The monomer–dimer gas on a two-dimensional net with coordination 3 and 4

The infinite net has sites A, B, C and D in each cell (r₁,r₂). The bonds are A–B, A–C, A–D(0,−1), B–C(−1,0), B–D, B–D(−1,−1), C–D and their translates, where a bare letter means cell 0. Dimers cover bonds, no two sharing a site, with activity z = 1/4. Bound the pressure p = lim (ln Z)/N per site.

Bounds are rounded outwards (lower ones down, upper ones up). Gaps and percentages come from the printed numbers.

By Heilmann–Lieb the matching polynomial's roots are real, with squares x ≤ 4(4 − 1) = 12. So p is the mean of g(x) = ½ ln(1 + (1/4)x), whose derivatives alternate in sign. By Godsil, ⟨xᵏ⟩ counts closed walks of length 2k on the tree of self-avoiding paths.

From A or C, the paths of 1, 2, … steps number 3, 8, 22, 50, 122, and the closed walks of 2, 4, … steps 3, 3² + 2×3 + 2 = 17, 3³ + 2×3×8 + 2×3² + 2² + 22 = 119, then 919 and 7495.
From B or D, the paths of 1, 2, … steps number 4, 10, 24, 58, 140, and the closed walks of 2, 4, … steps 4, 4² + 2×2 + 2×3 = 26, 4³ + 2×4×10 + 2×2² + 2×3² + 24 = 194, then 1548 and 12862.
With two rings of 4 bonds per cell, the mean first departs from that on the tree of all non-reversing paths at k = 4: 2475/2 − 8×2/4 = 2467/2.

For k = 0, 1, …, the moments mₖ = ⟨xᵏ⟩ begin 1, 7/2, 43/2, 313/2, 2467/2, 20357/2, 173089/2, 1503257/2. The means of (12 − x)xᵏ begin 17/2, 41/2, 203/2, 1289/2, 9247/2, 71195/2.

A Gauss, Radau or Lobatto rule replaces the spectrum by a few weighted nodes with the same moments up to order K, fixing none, one or both ends of x's range as nodes. The others are the roots of a polynomial that is orthogonal under the weight which vanishes at those ends. The rule integrates a Hermite interpolant of g, whose remainder has one sign, so rules with a node at 0 give lower bounds and the others upper bounds.
K = 1: Lobatto gives (17/24) g(0) + (7/24) g(12), so p ≥ 0.202.
   Gauss gives g(7/2), so p ≤ 0.315.
K = 2: Radau gives (37/86) g(0) + (49/86) g(43/7), so p ≥ 0.265.
   Radau gives (289/326) g(41/17) + (37/326) g(12) ≈ 0.209 + 0.079, so p ≤ 0.288.
K = 3: Lobatto gives (295/812) g(0) + 0.5874 g(203/41) + (57/1156) g(12) ≈ 0 + 0.23657 + 0.03418, so p ≥ 0.2707.
   Gauss, from the roots of 37x² − 325x + 342, gives 0.64070 g(1.2224) + 0.35930 g(7.5614) ≈ 0.08543 + 0.19068, so p ≤ 0.2762.
K = 4: Radau, from the roots of 57x² − 635x + 1352, gives (355/1352) g(0) + 0.4811 g(2.867) + 0.25633 g(8.2734) ≈ 0 + 0.13000 + 0.14369, so p ≥ 0.2736.
   Radau, from the roots of 59x² − 453x + 388, gives 0.5784 g(0.9821) + 0.4010 g(6.696) + (71/3448) g(12) ≈ 0.0635 + 0.1972 + 0.0143, so p ≤ 0.2750.
K = 5: Lobatto, from the roots of 582x² − 5873x + 10781, gives 0.2343 g(0) + 0.45904 g(2.4124) + 0.29784 g(7.6787) + 0.008802 g(12) ≈ 0 + 0.10832 + 0.15956 + 0.00610, so p ≥ 0.27398.
   Gauss, from the roots of 213x³ − 2924x² + 9893x − 5094, gives 0.45629 g(0.62516) + 0.35225 g(4.3916) + 0.19146 g(8.7110) ≈ 0.03313 + 0.13050 + 0.11068, so p ≤ 0.27431.
K = 6: Radau, from the roots of 25470x³ − 412143x² + 1879235x − 2091548, gives 0.1861 g(0) + 0.391311 g(1.64788) + 0.273827 g(5.54230) + 0.148758 g(8.99133) ≈ 0 + 0.067498 + 0.119038 + 0.087618, so p ≥ 0.274154.
   Radau, from the roots of 60630x³ − 767619x² + 2319323x − 1024568, gives 0.418929 g(0.531237) + 0.34891 g(3.8352) + 0.22846 g(8.2943) + 0.003700 g(12) ≈ 0.026120 + 0.117292 + 0.128262 + 0.002565, so p ≤ 0.274239.

Gaps are relative to the last row's midpoint, p ≈ 0.274, and K = 9 is skipped.
K | p ≥ | p ≤ | gap/p
6 | 0.274154 | 0.274239 | 0.031%
7 | 0.274172 | 0.274195 | 0.0084%
8 | 0.2741841 | 0.2741901 | 0.0022%
10 | 0.27418622 | 0.27418668 | 0.00017%
11 | 0.27418632 | 0.27418645 | 4.7×10⁻⁵%
These rules and 16 exact moments took 0.3 s. The Mayer series begins 7/16 − 43/128 + 313/768 − 2467/4096 ≈ −0.09318, with growing terms from the second on. Over a range of z, K = 8 gives:
z | p ≥ | p ≤
1/16 | 0.093070 | 0.093071
1/8 | 0.164742 | 0.164743
1/4 | 0.274184 | 0.274191
1/2 | 0.42635 | 0.42648
1 | 0.6204 | 0.6216
5/2 | 0.9308 | 0.9389

The covered share of the sites is ρ = ⟨zx/(1 + zx)⟩. Its derivatives in x alternate too, and the rules without the top node are Padé approximants. These are the first few.
ρ ≤ 7z/(2 + 7z) ≤ 0.4667
ρ ≥ 49z/(14 + 86z) ≥ 0.3450
ρ ≤ (259z + 684z²)/(74 + 650z + 684z²) ≤ 0.3850
ρ ≥ (399z + 1994z²)/(114 + 1270z + 2704z²) ≥ 0.3736
ρ ≤ (1491z + 11309z² + 10188z³)/(426 + 5848z + 19786z² + 10188z³) ≤ 0.3773
K = 11 gives 0.3764185 ≤ ρ ≤ 0.3764202. The Bethe approximation, which ignores rings, gives p ≈ 0.27407, and that lies 0.042% of p below the lower bound.